19 + 10 + 2 unequal charges on the sphere S² with the Coulomb repulsion 1/r

31 classical particles lie on the unit sphere in ℝ³: 19 of kind A with charge q = 1, 10 of kind B with charge q = 4 and 2 of kind C with charge q = 6. A pair at chord distance r has the energy qq′ times 1/r. Enclose the lowest total energy E₀.

Bounds are rounded outwards (lower ones down, upper ones up). Unless stated otherwise, gaps come from the printed bounds, and shares of the gap are rounded so that they add up.

With t = x·y = 1 − r²/2, two unit charges have f(t) = 1/(2 − 2t)^(1/2). The zonal polynomials of S² are P₁ = t, P₂ = (3t² − 1)/2, P₃ = (5t³ − 3t)/2, P₄ = (35t⁴ − 30t² + 3)/8, … By the addition theorem, Σ_ij z_i z_j P_k(t_ij) ≥ 0 for any weights z.

First take z = q. Then any h = Σ c_k P_k ≤ f with c₁, c₂, … ≥ 0 gives E₀ ≥ [5041c₀ − 251h(1)]/2, as Σq = 71 and Σq² = 251. That is the Delsarte–Yudin problem for M = 5041/251 ≈ 20.084 equal particles. If their low multipoles vanished, a particle's partners would have Σ t^j = M⟨t^j⟩ − 1, with the uniform average ⟨t^j⟩, that is −1, 5.6946, −1, 3.0167, −1, 1.8691, … The best h of degree m touches f at the nodes t of their Gauss or Radau rule, with weights w, and proves 125.5 Σ w f. The table skips some m, and uses the unrounded t and w.
m | t (w) | f(t) | lower bound
1 | −0.052 (19.08) | 0.6893 | 1650
2 | −1 (4.73), 0.260 (14.36) | 0.5000, 0.8218 | 1777
3 | −0.606 (9.37), 0.482 (9.71) | 0.5580, 0.9821 | 1853.4
4 | −1 (2.05), −0.347 (9.5), 0.577 (7.53) | 0.5000, 0.6093, 1.087 | 1882.4
5 | −0.800 (4.95), −0.106 (8.12), 0.636 (6.01) | 0.5270, 0.6723, 1.172 | 1897.0
7 | −0.992 (1.08), −0.648 (5.44), 0.004 (7.11), 0.656 (5.44) | 0.5010, 0.5509, 0.7086, 1.206 | 1900.7

A single h touches f at the same t for all pairs, whatever their charges. Instead give pairs of the kinds a and b their own h_ab = c_ab + Σ G_k[a, b] P_k ≤ f. If the matrices G_k are positive semidefinite, each multipole term T_k = ½ Σ_ij q_i q_j G_k[a_i, a_j] P_k(t_ij) is nonnegative, and E is a constant plus Σ_pairs qq′(f − h_ab) + Σ T_k. A certificate of degree 3, checked in interval arithmetic, is
h_AA = 0.8246 + 0.581 P₁ + 0.336 P₂ + 0.191 P₃
h_AB = 0.8243 + 0.546 P₁ + 0.295 P₂ + 0.14 P₃
h_AC = 0.8214 + 0.525 P₁ + 0.271 P₂ + 0.115 P₃
h_BB = 0.8196 + 0.514 P₁ + 0.262 P₂ + 0.103 P₃
h_BC = 0.8144 + 0.493 P₁ + 0.239 P₂ + 0.085 P₃
h_CC = 0.8094 + 0.475 P₁ + 0.219 P₂ + 0.071 P₃
The G_k pass an exact positivity test, with determinants 2.3×10⁻⁷, 4.5×10⁻⁸, 3.3×10⁻⁸. The constant is qq′c_ab for each pair, less ½q² Σ_k G_k[a, a] for each particle:
E₀ ≥ 171 × 0.8246 + 760 × 0.8243 + 228 × 0.8214 + 720 × 0.8196 + 480 × 0.8144 + 36 × 0.8094 − 9.5 × 1.108 − 80 × 0.879 − 36 × 0.765 = 1856.5302.

Semidefinite programs give the best certificates. The middle columns are the dual optimum's nearest shell with at least 0.05 partners, as t (partners), and are uncertified.
degree | A around A | A around B | A around C | B around B | B around C | C around C | lower bound | seconds
1 | 0.021 (18) | −0.022 (19) | −0.052 (19) | −0.067 (9) | −0.099 (10) | −0.131 (1) | 1651 | 0.06
2 | 0.361 (14.15) | 0.301 (14.47) | 0.26 (12.41) | 0.237 (6.68) | 0.192 (7.75) | 0.144 (1) | 1778 | 0.09
3 | 0.606 (10.76) | 0.532 (9.33) | 0.479 (7.27) | 0.45 (4.37) | 0.391 (6.6) | 0.328 (0.05) | 1857.1 | 0.1
6 | 0.834 (5.95) | 0.728 (3.53) | 0.641 (6.9) | 0.602 (3.58) | 0.5 (3.02) | 0.385 (0.7) | 1913.27 | 0.3
10 | 0.884 (1.62) | 0.768 (4.6) | 0.707 (7.37) | 0.596 (2.74) | 0.511 (1.76) | 0.075 (1) | 1919.96 | 0.6
16 | 0.881 (1.27) | 0.774 (4.67) | 0.716 (7.39) | 0.615 (2.23) | 0.529 (1.09) | 0.108 (0.33) | 1920.633 | 1.1
24 | 0.88 (1.27) | 0.774 (4.66) | 0.716 (7.4) | 0.615 (2.23) | 0.529 (1.08) | 0.109 (0.44) | 1920.635 | 1.8

The best of 800 numerical descents (point group C1) has its nearest pairs in these ranges (up to four in a row).
pairs | t (partners) | energy of all such pairs
A around A | 0.91 to 0.86 (2), 0.71 to 0.41 (2.95), 0.33 to 0.003 (4.53), −0.13 to −0.99 (8.53) | 150.2899
A around B | 0.8 to 0.71 (4), 0.54 to 0.33 (2.3), 0.26 to −0.98 (12.7) | 641.5927
A around C | 0.74 to 0.7 (5.5), 0.45 to 0.35 (2), 0.28 (0.5), 0.03 to −0.18 (4) | 195.3277
B around B | 0.64 to 0.56 (2.6), 0.3 to 0.24 (1.2), 0.17 to 0.16 (0.4), 0.02 (0.2) | 567.6672
B around C | 0.54 to 0.51 (1.5), 0.23 to 0.13 (2.5), 0.01 (0.5), −0.25 to −0.35 (1.5) | 334.2896
C around C | 0.38 (1) | 32.2345
So 1920.635 ≤ E₀ ≤ 1921.402. Relative to the correlation energy (the 473.6 saved over random positions), the gap is 4.4% with a single h of degree 7, and with matrices 57% at degree 1, 30% at 2, 14% at 3, 1.7% at 6, 0.30% at 10, 0.16% at 16 and 0.16% at 24.

From unrounded values, the last gap comes from f − h on AB pairs (15%), T₁ (12%), T₃ (9%), f − h on AA pairs (7%) and other terms, each no larger (57% in all). In the degree-24 certificate, the top eigenvectors of G₁, G₂, …, times the charges, weight a C 5.04, 4.19, 3.23, 2.22, 1.23, 0.31, −0.48, −1.08 times as much as an A, against the charge ratio 6.